⁷⁴Rb in the p3/2–f5/2–p1/2 shell model with a Gaussian force, spin 2

⁷⁴Rb is modelled as nine protons and nine neutrons outside an inert ⁵⁶Ni core, in the finite basis of the orbits 1p3/2, 0f5/2 and 1p1/2 at ε = 0, 0.8 and 1.1 MeV. They interact only through the force v exp(−r₁₂²/(0.6 b)²), for oscillator orbitals of length b, with v = −72, −48, −12 and 30 MeV in triplet-even, singlet-even, triplet-odd and singlet-odd states. Bound E, the lowest of the 1,084 levels with spin I = 2.

After allowing for any numerical error, bounds are rounded outwards (lower ones down, upper ones up). Gaps come from the printed numbers.

Diagonal elements of the interaction V, in MeV:
p3/2–p3/2, J = 0…3: −1.07, −0.84, −0.33, −1.24
p3/2–f5/2, J = 1…4: −1.51, −0.62, −0.38, −0.61 (T = 0) and −0.11, −0.15, −0.05, −0.40 (T = 1)
p3/2–p1/2, J = 1, 2: −1.57, −1.24 (T = 0) and −0.08, −0.58 (T = 1)
f5/2–f5/2, J = 0…5: −1.16, −0.76, −0.34, −0.55, −0.16, −1.18
f5/2–p1/2, J = 2, 3: −0.29, −0.94 (T = 0) and −0.37, −0.06 (T = 1)
p1/2–p1/2, J = 0, 1: −0.58, −0.96
Between J = 0 pairs in p3/2, f5/2, p1/2, V ≈ [−1.07, −0.44, −0.70; −0.44, −1.16, −0.33; −0.70, −0.33, −0.58].

Average over all determinants of protons (p3/2)⁴ (f5/2)⁵, neutrons (p3/2)⁴ (f5/2)⁵. Pair counts times means of the unrounded V, isospin 0 then 1, are 10·(−1.1192) + 18·(−0.4538) for p3/2–p3/2, 20·(−0.6574) + 60·(−0.2087) for p3/2–f5/2 and (175/12)·(−0.9096) + (365/12)·(−0.2880) for f5/2–f5/2. With Σε = 8, this centroid, taken without regard to spin, is −59.06.

H is the sum over 153 pairs of V + (ε₁ + ε₂)/17, whose lowest eigenvalues, with their (J, T), are at least −2.431 (1, 0), −1.923 (1, 0), −1.891 (0, 1), −1.381 (3, 0), −1.324 (2, 0), −1.236 (3, 0), −1.082 (5, 0) and −0.926 (2, 1). So E ≥ 153·(−2.431) ≥ −371.95. By Yang's bound one pair state holds at most 18·8/(2·24) = 3 pairs, so filling the multiplets gives E ≥ 9·(−2.431) + 9·(−1.923) + 9·(−1.891) + 21·(−1.381) + 15·(−1.324) + 21·(−1.236) + 33·(−1.082) + 36·(−0.926) ≥ −200.07.

Minimizing ⟨H⟩ over two-body density matrices that obey necessary conditions gives a lower bound. Coupled to good angular momentum, the matrix has 63 entries, with ⟨I²⟩ = 6 (which fixes the spin only on average). D, Q and G require ⟨O†O⟩ ≥ 0 for O = aa, a†a† and a†a, and T1 and T2 require ⟨O†O + OO†⟩ ≥ 0 for a†a†a† and a†a†a, in blocks labelled by the rank and isospin of O. Where a row's optimum clearly violates a block not yet imposed, one is named.
conditions | blocks, largest size | E ≥ | gap | violated eigenvalue | time
D | 10, 5 | −325.47 | 3118% | G(0, 1): −18 | 30 ms
DQ | 20, 5 | −81.87 | 175% | G(0, 1): −1.0 | 40 ms
DG | 22, 8 | −71.72 | 53% | Q(2, 0): −0.20 | 70 ms
DQG | 32, 8 | −70.19 | 34% | T2(3/2, 1/2): −0.099 | 90 ms
+T1 | 45, 22 | −70.19 | 34% | T2(3/2, 1/2): −0.099 | 0.2 s
+T2 | 60, 66 | −69.29 | 24% | – | 0.8 s
From above, diagonalization (5,052 states, 3 s) gives −67.34. So −69.29 ≤ E ≤ −67.34 MeV, with the lower bound from the +T2 row, whose own certificate isn't printed. Gaps to that upper bound are shares of 8.28 MeV, the trial state's gain below the centroid.

In the trial state, the DQG certificate's squares make up its gap of 2.85 MeV (G 91%, Q 9%). Of its 12 G blocks, these matter most. Listed, from unrounded values, are the lowest eigenvalue at the DQ optimum, the MeV lost if the block is dropped, its squares' value in the trial state, and the main transitions in its leading square.
block | eigenvalue | loss | value | transitions
(0, 1) | −1.01 | 4.1 | 0.97 | 42% f5/2→f5/2, 34% p3/2→p3/2, 24% p1/2→p1/2
(3, 0) | −0.29 | 1.0 | 0.48 | 68% f5/2→f5/2, 17% f5/2→p3/2, 11% f5/2→p1/2
(1, 1) | −0.83 | 0.72 | 0.59 | 38% f5/2→p3/2, 28% f5/2→f5/2, 16% p1/2→p1/2
(2, 0) | −0.48 | 0.18 | 0.19 | 41% f5/2→p3/2, 40% f5/2→p1/2, 13% p1/2→f5/2
(1, 0) | −0.58 | 0.16 | 0.07 | 76% p3/2→p3/2, 20% f5/2→p3/2
(4, 0) | 0.06 | 0.025 | 0.07 | 91% f5/2→p3/2, 9% p3/2→f5/2
(3, 1) | −0.61 | 0.012 | 0.16 | 43% f5/2→p1/2, 21% f5/2→p3/2, 21% f5/2→f5/2

The orbits' occupations (uncertified), and the number of pairs in the fullest J = 0 isotriplet:
optimum | p3/2 | f5/2 | p1/2 | pairs
DQ | 6.30 | 8.80 | 2.89 | 1.73
DQG | 7.66 | 6.75 | 3.58 | 3.63
+T1 | 7.66 | 6.75 | 3.58 | 3.63
+T2 | 7.82 | 6.44 | 3.74 | 3.19
diagonalization | 7.92 | 6.26 | 3.82 | 2.97

With ⟨H⟩ ≤ −67.33 (just above the upper bound) added, the last rung proves that the lowest state has, on average, 6.49 to 8.00 nucleons in p3/2, 5.99 to 8.55 in f5/2 and 2.19 to 4.00 in p1/2. So f5/2 holds at least 1.45 fewer than the 10 of simple filling.